Grand potential of free fermions on the trellis lattice with two types of bond at T = 1

The infinite trellis lattice has sites A and B in each cell (r₁,r₂). With a bare letter meaning cell 0, the bonds of type 1 are the translates of A–A(1,0), A–B, A–B(−1,0) and B–B(1,0); those of type 2 are the translates of A–B(0,−1). Spinless fermions hop with the one-particle matrix h, whose elements are −2 on type 1 and −1 on type 2, with site energies 1 on A and −1 on B measured from the chemical potential. With Boltzmann's constant 1, bound W = −T ln 2 − Ω, where Ω is the grand potential per site.

Bounds are rounded outwards (lower ones down, upper ones up), and the gaps between them come from the printed numbers.

Over h's eigenvalues ε, Ω = ⟨ε⟩/2 − T⟨ln 2cosh(ε/2T)⟩. So W is the mean of g(x) = ln cosh((1/2)√x) over the spectrum of x = h². As a sum of T ln(1 + x/ν²) over Matsubara frequencies ν, g has derivatives of alternating sign. The largest absolute row sum of h is 10, so x ≤ 100.

Summing the squares in a row of hᵏ gives the diagonal of h²ᵏ.
At A, h²: 4×2² + 2×1² = 18; h⁴: 18² + 4×8² + 4×4² + 4×2² = 660; h⁶: 2×80² + 2×78² + 42² + 2×32² + 2×24² + 14² + 8×12² + 4×10² + 5×8² + 2×4² + 2×2² = 32040; h⁸: 660² + 2×496² + 2×432² + 2×288² + 2×240² + 2×200² + 4×136² + 3×128² + 9×64² + 8×48² + 4×32² + 6×16² + 2×8² + 4×4² = 1846224.
At B, h²: 4×2² + 2×1² = 18; h⁴: 18² + 6×8² + 4×4² + 4×2² = 788; h⁶: 2×88² + 82² + 2×78² + 42² + 2×36² + 2×32² + 2×24² + 4×14² + 6×12² + 5×8² + 2×4² + 2×2² = 43944; h⁸: 788² + 2×552² + 2×496² + 2×432² + 2×352² + 2×240² + 4×168² + 5×128² + 4×80² + 7×64² + 4×48² + 4×32² + 6×16² + 2×8² + 4×4² = 2722768.

For k = 0, 1, …, the moments mₖ = ⟨xᵏ⟩ begin 1, 18, 724, 37992, 2284496, 148570528, 10140096064, 714535988352. The means of (100 − x)xᵏ begin 82, 1076, 34408, 1514704, 79879072, 4716956736.

A Gauss, Radau or Lobatto rule replaces the spectrum by a few weighted nodes with the same moments up to order K, fixing none, one or both ends of x's range as nodes. The others are the roots of a polynomial that is orthogonal under the weight which vanishes at those ends. The rule integrates a Hermite interpolant of g, whose remainder has one sign, so rules with a node at 0 give lower bounds and the others upper bounds.
K = 1: Lobatto gives (41/50) g(0) + (9/50) g(100), so W ≥ 0.775.
   Gauss gives g(18), so W ≤ 1.443.
K = 2: Radau gives (100/181) g(0) + (81/181) g(362/9), so W ≥ 1.109.
   Radau gives 0.94385 g(538/41) + (100/1781) g(100) ≈ 1.080 + 0.242, so W ≤ 1.322.
K = 3: Lobatto gives 0.4835 g(0) + 0.49467 g(8602/269) + 0.02182 g(100) ≈ 0 + 1.057 + 0.094, so W ≥ 1.151.
   Gauss, from the roots of 5x² − 312x + 1996, gives 0.7754 g(7.237) + 0.2246 g(55.16) ≈ 0.5564 + 0.6785, so W ≤ 1.235.
K = 4: Radau, from the roots of 499x² − 42546x + 658072, gives 0.3852 g(0) + 0.4912 g(20.30) + 0.1236 g(64.96) ≈ 0 + 0.771 + 0.412, so W ≥ 1.183.
   Radau, from the roots of 5199x² − 272446x + 1393472, gives 0.7131 g(5.744) + 0.2772 g(46.66) + 0.009699 g(100) ≈ 0.4224 + 0.7549 + 0.0418, so W ≤ 1.220.
K = 5: Lobatto, from the roots of 43546x² − 3303901x + 44350674, gives 0.35627 g(0) + 0.48250 g(17.43) + 0.15717 g(58.45) + 0.0040615 g(100) ≈ 0 + 0.680 + 0.492 + 0.017, so W ≥ 1.189.
   Gauss, from the roots of 3169x³ − 331006x² + 7973704x − 24274976, gives 0.5880 g(3.550) + 0.32975 g(30.771) + 0.08222 g(70.13) ≈ 0.2295 + 0.6873 + 0.2873, so W ≤ 1.205.

Gaps are relative to the last row's midpoint, W ≈ 1.20, and some odd K are skipped.
K | W ≥ | W ≤ | gap/W
6 | 1.1952 | 1.2018 | 0.55%
7 | 1.1965 | 1.1996 | 0.26%
8 | 1.1977 | 1.1991 | 0.12%
10 | 1.19815 | 1.19844 | 0.024%
12 | 1.198244 | 1.198307 | 0.0053%
14 | 1.198264 | 1.198279 | 0.0013%
16 | 1.1982690 | 1.1982722 | 0.00027%
18 | 1.19827009 | 1.19827083 | 6.2×10⁻⁵%
These rules and 20 exact moments took 0.1 s. The high-temperature series begins 9/4 − 181/48 + 1583/120 − 2427277/40320 ≈ −48.53, with growing terms. Over a range of T, K = 8 gives:
T | W ≥ | W ≤
4 | 0.513682 | 0.513683
2 | 0.855844 | 0.855854
1 | 1.1977 | 1.1991
1/2 | 1.437 | 1.454
1/4 | 1.569 | 1.615

The derivatives of ½√x tanh(√x/2T) and of √x alternate too. At K = 18, the first gives the energy −1.6337976 ≤ ⟨H − μN⟩ ≤ −1.6337882 per site, hence for the entropy s = (⟨H − μN⟩ − Ω)/T, 0.257619 ≤ s ≤ 0.257630. The second gives −1.764 ≤ Ω ≤ −1.741 at T = 0.